A particle in a floor plan of six rectangles

· A B ·
C D E F

The columns are 1, 3, 3 and 2 wide, and the rows, from the top, 1 and 3 high. Bound the lowest eigenvalue λ of the continuum −∇² in the lettered region, with ψ = 0 on its walls. Is the five-point finite-difference eigenvalue a bound here?

Bounds are rounded outwards (lower ones down, upper ones up). Gaps and percentages come from the printed bounds.

Enlarging the region lowers λ, so the enclosing 9×4 box gives λ ≥ π²(1/81 + 1/16) ≥ 0.7386. Rounding it into a disc of the same area 33 also lowers it (Faber–Krahn), so λ ≥ 2.4048²π/33 ≥ 0.5505. Along a wall-to-wall chord of length ℓ, the kinetic energy is at least π²/ℓ² per unit probability. Summed over the axis-parallel chords through a point, 1/ℓ² is 1/81 + 1/16 = 97/1296 in D and E; 1/36 + 1/16 = 13/144 in A and B; 1/81 + 1/9 = 10/81 in C and F. So λ ≥ 97π²/1296 ≥ 0.7386.

The inscribed 6×4 rectangle ABDE gives λ ≤ 13π²/144 ≤ 0.8911. A better trial state mixes the normalized ground states of two rectangles, each extended by zero: u₁ on ABDE (6×4, level 0.8911) and u₂ on CDEF (9×3, level 1.219). Where they overlap, (∫uᵢuⱼ, ∫∇uᵢ·∇uⱼ) is (0.821, 0.607) for u₁u₂. These are rounded to the safe side, and ψ = 10u₁ + 3u₂ has ∫ψ² ≥ 158.26 and ∫|∇ψ|² ≤ 136.501, so λ ≤ 0.8626.

Hersch's method gives each shared edge its own number p, and adds p∫ψ² over that edge to the energy on one side and −p∫ψ² on the other, which changes nothing in total. Each rectangle then separates into intervals with these Robin coefficients at their ends (∞ at walls), and λ is at least the lowest rectangle's level. The table gives each interval's two coefficients and its ground state, with rounded constants and coordinates measured within the rectangle, and adds up the exact levels, each rounded down.

rectangle | x ends: ground state | y ends: ground state | level ≥
A | (∞, −0.06): sin(0.482x) | (−0.81, ∞): sin(0.741(1−y)) | 0.232 + 0.548 = 0.780
B | (0.06, ∞): sin(0.559(3−x)) | (−0.84, ∞): sin(0.682(1−y)) | 0.312 + 0.464 = 0.776
C | (∞, −1.1): sinh(0.553x) | (∞, ∞): sin(πy/3) | −0.307 + 1.096 = 0.789
D | (1.1, −0.02): sin(0.392x + 0.34) | (∞, 0.81): sin(0.790y) | 0.153 + 0.623 = 0.776
E | (0.02, 0.69): sin(0.375(3−x) + 0.50) | (∞, 0.84): sin(0.795y) | 0.140 + 0.631 = 0.771
F | (−0.69, ∞): sinh(0.555(2−x)) | (∞, ∞): sin(πy/3) | −0.308 + 1.096 = 0.788

Hence λ ≥ 0.771, set by E. Subdividing tightens this. Each row below uses the optimal p on its grid for the lower bound, and Rayleigh–Ritz with piecewise biquadratic functions for the upper one. Graded parts grow as 1:3:5:… from both ends.

parts per side | numbers p | functions | lower | upper | gap/upper | time
1 | 6 | 13 | 0.775 | 0.806 | 3.8% | 6 ms
2 equal | 36 | 73 | 0.781 | 0.798 | 2.1% | 10 ms
4 equal | 168 | 337 | 0.7868 | 0.7946 | 0.98% | 20 ms
8 equal | 720 | 1441 | 0.7902 | 0.7939 | 0.47% | 60 ms
8 graded | 720 | 1441 | 0.7918 | 0.7936 | 0.23% | 50 ms
16 graded | 2976 | 5953 | 0.79296 | 0.79345 | 0.062% | 0.2 s

The certificate's 0.771 closes 59% of the gap between the chords' 0.7386 and the upper bound 0.79345.

On a box, the five-point Laplacian always underestimates λ. On this region it gives, in floating point:

spacing | inner points | eigenvalue | verdict
1/2 | 107 | 0.79160 | too low
1/3 | 259 | 0.79362 | too high
1/4 | 477 | 0.79404 | too high
1/6 | 1111 | 0.79409 | too high
1/8 | 2009 | 0.79400 | too high
1/12 | 4597 | 0.79384 | too high
1/16 | 8241 | 0.79374 | too high

It errs on both sides, so it is no bound of either kind.